Diamagnetism and the Landau bound combined

(a) A particle in the plane has H = Π² + V, where Π = p − A and ħ = 2m = 1. The field curl A is B = 4r² + 4, and V = 3r. Enclose its lowest energy E₀ over all angular momenta.
(b) As in (a), with B = 4r² + 8.

Bounds are rounded outwards (lower ones down, upper ones up). Gaps and percentages come from the rounded numbers as printed.

(a) As [Π₁, Π₂] = iB, Π² − B is a square. By the diamagnetic inequality also Π² ≥ div W − W² for any radial field W, with div W = W′ + W/r. Mixing them in shares θ and 1 − θ gives H ≥ U = V + θB + (1 − θ)(div W − W²).

θ = 1 has U = 4r² + 3r + 4, and so E₀ ≥ 4.

θ = 0 with W = 1 has
  U = 3r + (1/r − 1) = 3r − 1 + 1/r
  r(U − 17/7) = 3r² − 24r/7 + 1 = 3(r − 4/7)² + 1/49 ≥ 0
so E₀ ≥ 17/7 > 2.428.

θ = 3/4 with W = 10r/3 + 2/3 has
  U = 3r + (3/4)(4r² + 4) + (1/4)(−100r²/9 − 40r/9 + 56/9 + 2/(3r)) = 2r²/9 + 17r/9 + 41/9 + 1/(6r)
  r(U − 17/3) = 2r³/9 + 17r²/9 − 10r/9 + 1/6 = (50/27)(r − 3/10)² + 2r³/9 + r²/27 ≥ 0
so E₀ ≥ 17/3 > 5.666.

Upper bound. Take A azimuthal, of size r³ + 2r. Radial states see the potential r⁶ + 4r⁴ + 4r² + 3r. The state ψ = e^(−a²r²/2) has ⟨rⁿ⁺²⟩/⟨rⁿ⟩ = (n + 2)/(2a²) and ⟨r⟩ = √π/(2a), and kinetic energy a². So ⟨H⟩ = a² + 6/a⁶ + 8/a⁴ + 4/a² + 3√π/(2a), which has a minimum near a = 1.88, and a = 9/5 gives E₀ ≤ 81/25 + 31250/177147 + 5000/6561 + 100/81 + 5√π/6 < 6.891.

So 5.666 ≤ E₀ ≤ 6.891, a gap of 23% of ⟨Π²⟩ (5.40). Numerically (uncertified) E₀ ≈ 6.8359. On the same scale the lower bounds 4.000, 2.428 and 5.666 miss it by 53%, 82% and 22%, and the upper by 1.0%.

(b) θ = 1 has U = 4r² + 3r + 8, and so E₀ ≥ 8.

θ = 0 with W = 1 has
  U = 3r + (1/r − 1) = 3r − 1 + 1/r
  r(U − 17/7) = 3r² − 24r/7 + 1 = 3(r − 4/7)² + 1/49 ≥ 0
so E₀ ≥ 17/7 > 2.42.

θ = 9/10 with W = 6r + 1 has
  U = 3r + (9/10)(4r² + 8) + (1/10)(−36r² − 12r + 11 + 1/r) = 9r/5 + 83/10 + 1/(10r)
  r(U − 73/8) = 9r²/5 − 33r/40 + 1/10 = (9/5)(r − 11/48)² + 7/1280 ≥ 0
so E₀ ≥ 73/8 > 9.12.

Upper bound. Take A azimuthal, of size r³ + 4r. Radial states see the potential r⁶ + 8r⁴ + 16r² + 3r. The state ψ = e^(−a²r²/2) has ⟨rⁿ⁺²⟩/⟨rⁿ⟩ = (n + 2)/(2a²) and ⟨r⟩ = √π/(2a), and kinetic energy a². So ⟨H⟩ = a² + 6/a⁶ + 16/a⁴ + 16/a² + 3√π/(2a), which has a minimum near a = 2.26, and a = 7/3 gives E₀ ≤ 49/9 + 4374/117649 + 1296/2401 + 144/49 + 9√π/14 < 10.10.

So 9.12 ≤ E₀ ≤ 10.10, a gap of 11% of ⟨Π²⟩ (8.88). Numerically (uncertified) E₀ ≈ 10.067. On the same scale the lower bounds 8.00, 2.42 and 9.12 miss it by 23%, 86% and 11%, and the upper by 0.37%.